One electron in CH₄⁹⁺, with neighbouring nuclei 0.8 bohr apart

Nuclei of charges 1, 1, 6, 1 and 1 are fixed in that order on a line, 0.8 bohr apart. In atomic units and in the continuum, an electron has h = −∇²/2 − Σ Zₖ/rₖ. Bound its lowest level E.

Final and intermediate bounds are rounded outwards (lower ones down, upper ones up), with their coefficients rounded in the safe direction. Gaps come from the printed bounds.

1. The united atom. With kinetic shares 1/10, 1/10, 3/5, 1/10, 1/10, h is an average of atoms of charge 10, so E ≥ −10²/2 = −50.

2. One function on each nucleus. With K = (κ² − ∇²)/2, each 1/rₖ is K/κ on e^(−κrₖ) and at most K/(2κ) on its K-orthogonal complement (Coulomb Sturmians). In K's inner product their normalized overlap is S = (1 + κd)e^(−κd) at distance d. So h's nth level is at least −κ²/2 if Σ Zₖ + λₙ ≤ 2κ, where λₙ is the nth largest eigenvalue of SₖₗZₗ.
At κ = 8.01, S is at most 0.0123 (d = 0.8), 0.0001 (d = 1.6), 0.0001 (d = 2.4) and 0.0001 (d = 3.2), and λ₁ is at most the largest row sum with the weights 0.01, 0.015, 1, 0.015, 0.01:
nuclei 1 and 5: 1 + (0.015·0.0123 + 6·0.0001 + 0.015·0.0001 + 0.01·0.0001)/0.01 ≤ 1.079
nuclei 2 and 4: 1 + (6.01·0.0123 + 0.015·0.0001 + 0.01·0.0001)/0.015 ≤ 5.929
nucleus 3: 6 + 0.03·0.0123 + 0.02·0.0001 ≤ 6.001
As 10 + 6.001 ≤ 2·8.01, E ≥ −8.01²/2 ≥ −32.09.

3. A ball around each nucleus. For any vector field F, −∇² ≥ div F − F². Take F outward, of size Z(1 − x²) with x = r/a, in disjoint balls of radius a, and zero outside. In a ball that leaves the potential −W, with W ≤ Z²(1 − x²)²/2 + 2Zx/a + Σ Zₖ/(dₖ − ax), summed over the other nuclei at distances dₖ. That sum is convex, so it lies below its chord. The resulting quartic is convex for x ≥ 0.6, and below that x² − x⁴/2 ≥ 0.82x². Outside the balls the attraction is harmonic, so it peaks on a surface, where it's below W. Hence E ≥ −max W.
Nuclei 1 and 5, a = 0.24: the chord runs from 1/0.8 + 6/1.6 + 1/2.4 + 1/3.2 ≤ 5.730 to 1/0.56 + 6/1.36 + 1/2.16 + 1/2.96 ≤ 6.999, so
W ≤ 6.23 + 9.603x − x² + x⁴/2 ≤ max(6.23 + 0.6·9.603 − 0.36·0.82, 15.333) ≤ 15.34.
Nuclei 2 and 4, a = 0.24: the chord runs from 7/0.8 + 1/1.6 + 1/2.4 ≤ 9.792 to 7/0.56 + 1/1.36 + 1/2.16 ≤ 13.70, so
W ≤ 10.292 + 12.25x − x² + x⁴/2 ≤ max(10.292 + 0.6·12.25 − 0.36·0.82, 22.042) ≤ 22.05.
Nucleus 3, a = 0.56: the chord runs from 2/0.8 + 2/1.6 = 3.75 to 2/0.24 + 2/1.04 ≤ 10.26, so
W ≤ 21.75 + 27.94x − 36x² + 18x⁴ ≤ max(21.75 + 27.94²/(4·29.52), 31.69) = 31.69.
So E ≥ −31.69.

4. A trial state. Put e^(−s) at nucleus 3, with s = 6r. Its kinetic energy is (1/2)·6², and its potential is 6·v(s), with v = 1/s − (1/s + 1)e^(−2s).
Charge 6 at the centre: v = 1.
Charge 2 at distance 0.8: s = 4.8 and v ≥ 0.20825.
Charge 2 at distance 1.6: s = 9.6 and v ≥ 0.10416.
So E ≤ (1/2)·6² − 6·(6 + 2·0.20825 + 2·0.10416) ≤ −21.74.

Result: −31.69 ≤ E ≤ −21.74. Relative to the trial state's total binding, 21.74, the gaps are 130% (united atom), 47.6% (Sturmians) and 45.8% (balls). The nuclei repel by 14/0.8 + 13/1.6 + 2/2.4 + 1/3.2 ≥ 26.77, so the total is at least −4.92, above the −18 of separated nuclei.

Second case. Nuclei of charges 1, 1, 6, 1 and 1 are fixed in that order on a line, 1.65 bohr apart.

1. The united atom. As in the last case.

2. A ball around each nucleus.
Nuclei 1 and 5, a = 0.495: the chord runs from 1/1.65 + 6/3.3 + 1/4.95 + 1/6.6 ≤ 2.778 to 1/1.155 + 6/2.805 + 1/4.455 + 1/6.105 ≤ 3.394, so
W ≤ 3.278 + 4.657x − x² + x⁴/2 ≤ max(3.278 + 0.6·4.657 − 0.36·0.82, 7.435) ≤ 7.44.
Nuclei 2 and 4, a = 0.495: the chord runs from 7/1.65 + 1/3.3 + 1/4.95 ≤ 4.748 to 7/1.155 + 1/2.805 + 1/4.455 ≤ 6.642, so
W ≤ 5.248 + 5.935x − x² + x⁴/2 ≤ max(5.248 + 0.6·5.935 − 0.36·0.82, 10.683) ≤ 10.69.
Nucleus 3, a = 1.155: the chord runs from 2/1.65 + 2/3.3 ≤ 1.819 to 2/0.495 + 2/2.145 ≤ 4.973, so
W ≤ 19.819 + 13.55x − 36x² + 18x⁴ ≤ max(19.819 + 13.55²/(4·29.52), 15.369) ≤ 21.38.
So E ≥ −21.38.

3. A trial state. Put e^(−s) at nucleus 3, with s = 6r. Its kinetic energy is (1/2)·6², and its potential is 6·v(s), with v = 1/s − (1/s + 1)e^(−2s).
Charge 6 at the centre: v = 1.
Charge 2 at distance 1.65: s = 9.9 and v ≥ 0.10101.
Charge 2 at distance 3.3: s = 19.8 and v ≥ 0.050505.
So E ≤ (1/2)·6² − 6·(6 + 2·0.10101 + 2·0.050505) ≤ −19.81.

Result: −21.38 ≤ E ≤ −19.81. Relative to the trial state's total binding, 19.81, the gaps are 152% (united atom) and 7.9% (balls). The nuclei repel by 14/1.65 + 13/3.3 + 2/4.95 + 1/6.6 ≥ 12.97, so the total is at least −8.41, above the −18 of separated nuclei.

Third case. Nuclei of charges 1, 1, 6, 1 and 1 are fixed in that order on a line, 2 bohr apart.

1. The united atom. As in the last case.

2. A ball around each nucleus.
Nuclei 1 and 5, a = 0.6: the chord runs from 1/2 + 6/4 + 1/6 + 1/8 ≤ 2.292 to 1/1.4 + 6/3.4 + 1/5.4 + 1/7.4 ≤ 2.800, so
W ≤ 2.792 + 3.842x − x² + x⁴/2 ≤ max(2.792 + 0.6·3.842 − 0.36·0.82, 6.134) ≤ 6.14.
Nuclei 2 and 4, a = 0.6: the chord runs from 7/2 + 1/4 + 1/6 ≤ 3.917 to 7/1.4 + 1/3.4 + 1/5.4 ≤ 5.480, so
W ≤ 4.417 + 4.897x − x² + x⁴/2 ≤ max(4.417 + 0.6·4.897 − 0.36·0.82, 8.814) ≤ 8.82.
Nucleus 3, a = 1.4: the chord runs from 2/2 + 2/4 = 1.5 to 2/0.6 + 2/2.6 ≤ 4.103, so
W ≤ 19.5 + 11.18x − 36x² + 18x⁴ ≤ max(19.5 + 11.18²/(4·29.52), 12.68) ≤ 20.56.
So E ≥ −20.56.

3. A trial state. Put e^(−s) at nucleus 3, with s = 6r. Its kinetic energy is (1/2)·6², and its potential is 6·v(s), with v = 1/s − (1/s + 1)e^(−2s).
Charge 6 at the centre: v = 1.
Charge 2 at distance 2: s = 12 and v ≥ 0.083333.
Charge 2 at distance 4: s = 24 and v ≥ 0.041666.
So E ≤ (1/2)·6² − 6·(6 + 2·0.083333 + 2·0.041666) ≤ −19.49.

Result: −20.56 ≤ E ≤ −19.49. Relative to the trial state's total binding, 19.49, the gaps are 157% (united atom) and 5.5% (balls). The nuclei repel by 14/2 + 13/4 + 2/6 + 1/8 ≥ 10.70, so the total is at least −9.86, above the −18 of separated nuclei.